Concavity in a coupling for a lattice exciton on a graph of six sites and 13 bonds

The bonds ⟨ij⟩ are 1–2, 1–3, 1–4, 1–5, 2–4, 2–5, 2–6, 3–4, 3–5, 3–6, 4–5, 4–6, 5–6. An electron hops with amplitude −t and a hole with −t′. They have energy U on the same site and V on bonded sites. Bound the lowest eigenvalue E(U) over the whole range given, and at its midpoint the ground-state mean O of dH/dU, which is the projector on sharing a site.
  (a) t = 3; t′ = 1; V = 0; −5 ≤ U ≤ −3
  (b) t = 1; t′ = 2; V = −1; −5 ≤ U ≤ 1
  (c) t = 1; t′ = 2 on 4–5, 3 on 1–2, 1–3, 2–6, 3–6 and 1 elsewhere; V = −1; −14 ≤ U ≤ −10

Bounds are rounded outwards (lower ones down, upper ones up). Percentages come from the rounded numbers as printed.

(a) Let ψ depend on the particles' sites, in the order named. No off-diagonal element is positive, so by Perron–Frobenius some ground state is nonnegative and has every symmetry. Up to the site permutations (1 2 6 3), (1 6) and (4 5), the amplitudes (with their weights) are ψ₁ on [1,1] (4), ψ₂ on [1,2] (8), ψ₃ on [1,4] (8), ψ₄ on [1,6] (4), ψ₅ on [4,1] (8), ψ₆ on [4,4] (2), ψ₇ on [4,5] (2). The weight w counts the configurations that share an amplitude. H is symmetric for the squared norm Σ wψ², and ⟨H⟩ = Σ wψ(Hψ)/Σ wψ². On the amplitudes, H acts as
  (Hψ)₁ = Uψ₁ − 8ψ₂ − 2ψ₃ − 6ψ₅
  (Hψ)₂ = −4ψ₁ − 2ψ₃ − 4ψ₄ − 6ψ₅
  (Hψ)₃ = −ψ₁ − 2ψ₂ − 7ψ₃ − ψ₄ − 3ψ₆ − 3ψ₇
  (Hψ)₄ = −8ψ₂ − 2ψ₃ − 6ψ₅
  (Hψ)₅ = −3ψ₁ − 6ψ₂ − 3ψ₄ − 5ψ₅ − ψ₆ − ψ₇
  (Hψ)₆ = −12ψ₃ − 4ψ₅ + Uψ₆ − 4ψ₇
  (Hψ)₇ = −12ψ₃ − 4ψ₅ − 4ψ₆

For any positive ψ, the lowest level is a weighted average of the entry-by-entry ratios Hψ/ψ, as the overlap of ψ with that nonnegative ground state shows. So the least ratio is a lower bound (Barta). Barta's bound at the two ends:
  at U = −5, ψ = (35, 27, 33, 26, 32, 50, 39) gives Hψ = (−649, −502, −613, −474, −594, −930, −724) and E ≥ −93/5 = −18.6
  at U = −3, ψ = (42, 36, 43, 35, 43, 59, 51) gives Hψ = (−758, −652, −780, −632, −772, −1069, −924) and E ≥ −780/43 ≥ −18.14
A minimum of linear functions is concave, so in between E lies above the chord through these bounds: E ≥ −17.45 + 0.23U.

The trial state (6, 5, 6, 5, 6, 9, 7) gives
  E ≤ [−2112 − 3680 − 5328 − 1760 − 5232 − 2232 − 1848 + (144 + 162)U]/(144 + 200 + 288 + 100 + 288 + 162 + 98) = (−22192 + 306U)/1280,
so −18.370 ≤ E(−4) ≤ −18.29. The midpoint's ground state is a trial state at both ends, so E(midpoint ± s) ≤ E(midpoint) ± sO. Thus (−18.14 + 18.29) ≤ O ≤ (−18.29 + 18.6), or 0.150 ≤ O ≤ 0.310. Numerically (uncertified) E(−4) ≈ −18.301 and O ≈ 0.239, so the range is 67% of |O|.

(b) Now
  (Hψ)₁ = Uψ₁ − 6ψ₂ − 4ψ₃ − 2ψ₅
  (Hψ)₂ = −3ψ₁ − ψ₂ − 4ψ₃ − 3ψ₄ − 2ψ₅
  (Hψ)₃ = −2ψ₁ − 4ψ₂ − 5ψ₃ − 2ψ₄ − ψ₆ − ψ₇
  (Hψ)₄ = −6ψ₂ − 4ψ₃ − 2ψ₅
  (Hψ)₅ = −ψ₁ − 2ψ₂ − ψ₄ − 6ψ₅ − 2ψ₆ − 2ψ₇
  (Hψ)₆ = −4ψ₃ − 8ψ₅ + Uψ₆ − 3ψ₇
  (Hψ)₇ = −4ψ₃ − 8ψ₅ − 3ψ₆ − ψ₇

Barta's bound at the two ends:
  at U = −5, ψ = (35, 26, 31, 23, 32, 50, 38) gives Hψ = (−519, −388, −463, −344, −478, −744, −568) and E ≥ −344/23 ≥ −14.96
  at U = 1, ψ = (28, 31, 37, 30, 37, 39, 44) gives Hψ = (−380, −427, −508, −408, −508, −537, −605) and E ≥ −427/31 ≥ −13.78
The chord gives E ≥ −13.98 + 0.196U, with its left end kept and its slope rounded down.

The trial state (11, 10, 12, 9, 12, 15, 14) gives
  E ≤ [−5808 − 11360 − 16224 − 4752 − 16320 − 5580 − 5684 + (484 + 450)U]/(484 + 800 + 1152 + 324 + 1152 + 450 + 392) = (−65728 + 934U)/4754,
so −14.372 ≤ E(−2) ≤ −14.21. The ends then give (−13.78 + 14.21)/3 ≤ O ≤ (−14.21 + 14.96)/3, or 0.143 ≤ O ≤ 0.250. Numerically E(−2) ≈ −14.221 and O ≈ 0.195, so the range is 55% of |O|.

(c) Now
  (Hψ)₁ = Uψ₁ − 8ψ₂ − 2ψ₃ − 2ψ₅
  (Hψ)₂ = −4ψ₁ − ψ₂ − 2ψ₃ − 4ψ₄ − 2ψ₅
  (Hψ)₃ = −ψ₁ − 2ψ₂ − 5ψ₃ − ψ₄ − ψ₆ − ψ₇
  (Hψ)₄ = −8ψ₂ − 2ψ₃ − 2ψ₅
  (Hψ)₅ = −ψ₁ − 2ψ₂ − ψ₄ − 8ψ₅ − ψ₆ − ψ₇
  (Hψ)₆ = −4ψ₃ − 4ψ₅ + Uψ₆ − 3ψ₇
  (Hψ)₇ = −4ψ₃ − 4ψ₅ − 3ψ₆ − ψ₇

Barta's bound at the two ends:
  at U = −14, ψ = (56, 20, 13, 13, 17, 42, 15) gives Hψ = (−1004, −356, −231, −220, −302, −753, −261) and E ≥ −251/14 ≥ −17.93
  at U = −10, ψ = (53, 26, 18, 19, 25, 43, 21) gives Hψ = (−824, −400, −278, −294, −388, −665, −322) and E ≥ −824/53 ≥ −15.55
The chord gives E ≥ −9.6 + 0.595U.

The trial state (15, 6, 4, 4, 6, 12, 5) gives
  E ≤ [−4080 − 4896 − 2176 − 1088 − 4608 − 1320 − 810 + (900 + 288)U]/(900 + 288 + 128 + 64 + 288 + 288 + 50) = (−18978 + 1188U)/2006,
so −16.740 ≤ E(−12) ≤ −16.56. The ends then give (−15.55 + 16.56)/2 ≤ O ≤ (−16.56 + 17.93)/2, or 0.505 ≤ O ≤ 0.685. Numerically E(−12) ≈ −16.577 and O ≈ 0.593, so the range is 30% of |O|.